Quantum Max Cut on a graph with 9 vertices and 14 edges

On 9 qubits, hᵢⱼ = (1 − SWAPᵢⱼ)/2 projects on a singlet. Bound the top eigenvalue λ of Σ hᵢⱼ over the 14 edges 1–2, 1–7, 2–3, 2–5, 2–6, 3–4, 3–8, 4–5, 4–9, 5–6, 6–7, 7–8, 7–9, 8–9.

Bounds are rounded outwards (lower ones down, upper ones up). Percentages come from the printed bounds, and the share of λ that the matching achieves is rounded down.

Any state's score bounds λ from below. A maximum cut, {1,3,5,6,9} | {2,4,7,8}, misses 5–6, 7–8, and scores 12/2 as a product state. Singlets on the matching 1–2, 3–8, 4–9, 5–6 leave 1/4 on the other edges, and score 4 + 10/4 = 6.5.

From above, a star of d edges has Σh ≤ (d+1)/2, so the positive parts of 2⟨h⟩ − 1 form a fractional matching. Its dual, yᵢ + yⱼ ≥ 1 with y = 1/2 on every vertex, gives λ ≤ (14 + 4.5)/2 = 9.25.

Squares of Hermitian operators are nonnegative, and expand by h² = h and {hᵢⱼ, hᵢₖ} = (hᵢⱼ + hᵢₖ − hⱼₖ)/2.
  (3 − 2(h₁₂ + h₁₇))² = 9 − 6(h₁₂ + h₁₇) − 2h₂₇, weight 21
  (6 − 4h₁₂ − 3h₂₃ − 2h₂₅ − h₂₆)² = 36 − 20h₁₂ − 16.5h₂₃ − 12h₂₅ − 6.5h₂₆ − 6h₁₃ − 4h₁₅ − 2h₁₆ − 3h₃₅ − 1.5h₃₆ − h₅₆, weight 9
  (8 − 4h₂₃ − 3h₃₄ − 5h₃₈)² = 64 − 32h₂₃ − 25.5h₃₄ − 37.5h₃₈ − 6h₂₄ − 10h₂₈ − 7.5h₄₈, weight 5
  (7 − 2h₃₄ − 4(h₄₅ + h₄₉))² = 49 − 16h₃₄ − 28(h₄₅ + h₄₉) − 4(h₃₅ + h₃₉) − 8h₅₉, weight 11
  (10 − 3h₂₆ − 6(h₅₆ + h₆₇))² = 100 − 33h₂₆ − 57(h₅₆ + h₆₇) − 9(h₂₅ + h₂₇) − 18h₅₇, weight 2
  (7 − 4(h₁₇ + h₆₇) − h₇₈ − 2h₇₉)² = 49 − 26(h₁₇ + h₆₇) − 8(h₇₈ + h₁₆) − 15h₇₉ − 2(h₁₈ + h₆₈) − 4(h₁₉ + h₆₉) − h₈₉, weight 7
  (10 − 6(h₃₈ + h₈₉) − 3h₇₈)² = 100 − 57(h₃₈ + h₈₉) − 33h₇₈ − 9(h₃₇ + h₇₉) − 18h₃₉, weight 2
  (3 − 2(h₂₅ + h₂₆ + h₅₆))² = 9 − 6(h₂₅ + h₂₆ + h₅₆), weight 31
  (3 − 2(h₇₈ + h₇₉ + h₈₉))² = 9 − 6(h₇₈ + h₇₉ + h₈₉), weight 31
The weighted sum is ≥ 0, with constant 21×9 + 9×36 + 5×64 + 11×49 + 2×100 + 7×49 + 2×100 + 31×9 + 31×9 = 2673. Dropping non-edges, each coefficient of −h should reach 308:
  1–2: 21×6 + 9×20 = 306, short by 2
  1–7: 21×6 + 7×26 = 308
  2–3: 9×16.5 + 5×32 = 308.5
  2–5: 9×12 + 2×9 + 31×6 = 312
  2–6: 9×6.5 + 2×33 + 31×6 = 310.5
  3–4: 5×25.5 + 11×16 = 303.5, short by 4.5
  3–8: 5×37.5 + 2×57 = 301.5, short by 6.5
  4–5: 11×28 = 308
  4–9: 11×28 = 308
  5–6: 9×1 + 2×57 + 31×6 = 309
  6–7: 2×57 + 7×26 = 296, short by 12
  7–8: 7×8 + 2×33 + 31×6 = 308
  7–9: 7×15 + 2×9 + 31×6 = 309
  8–9: 7×1 + 2×57 + 31×6 = 307, short by 1
Since h ≤ 1, λ ≤ (2673 + 26)/308 < 8.7630.

Diagonalization certifies 7.95576 ≤ λ ≤ 7.95577. Measured from the lower end, the stars are 16% off and these squares 10%. At level k of a hierarchy, a semidefinite program finds the best sum of squares of degree-k polynomials in Paulis or swaps:
  Pauli level 1 (36 moments): λ ≤ 11.3289, 42% off
  swap level 1 (414 moments): λ ≤ 8.1648, 2.6% off
  Pauli level 2 (414 moments, 0.2 s): λ ≤ 8.0348, 0.99% off
  swap level 1 plus products of two edges (1410 moments, 3 s): λ ≤ 7.95577, <0.001% off

Uncertified ⟨h⟩ at swap level 1 (in brackets, the top eigenstate): 0.71 (0.67) on 1–2, 0.68 (0.65) on 1–7, 0.57 (0.51) on 2–3, 0.46 (0.55) on 2–5, 0.47 (0.57) on 2–6, 0.59 (0.61) on 3–4, 0.73 (0.71) on 3–8, 0.67 (0.71) on 4–5, 0.67 (0.63) on 4–9, 0.50 (0.20) on 5–6, 0.70 (0.80) on 6–7, 0.32 (0.26) on 7–8, 0.40 (0.36) on 7–9, 0.68 (0.72) on 8–9. The relaxation puts 12.176 on the 36 pairs within {1…9}, where a total spin ≥ 1/2 allows (9 − 1)(9 + 3)/8 = 12. That constraint alone gives 8.1208, closing 21% of the gap.

Total spin 9/2 scores 0. For each lower total spin S, the top eigenvalue, and its bound from swap level 1 with ⟨hS²⟩ = S(S+1)⟨h⟩ imposed:
  S = 7/2, irrep [8,1], dimension 9 − 1 = 8: 2.916; bound 2.956
  S = 5/2, irrep [7,2], dimension 36 − 9 = 27: 5.428; bound 5.557
  S = 3/2, irrep [6,3], dimension 84 − 36 = 48: 7.139; bound 7.297
  S = 1/2, irrep [5,4], dimension 126 − 84 = 42: 7.956; bound 8.109
Only S = 1/2 has a bound reaching λ.

By the printed squares alone, the matching achieves 6.5/8.7630 ≥ 74.1% of λ. With an integral matching the star formula would read (14 + 4)/2 = 9, and the squares prove that too.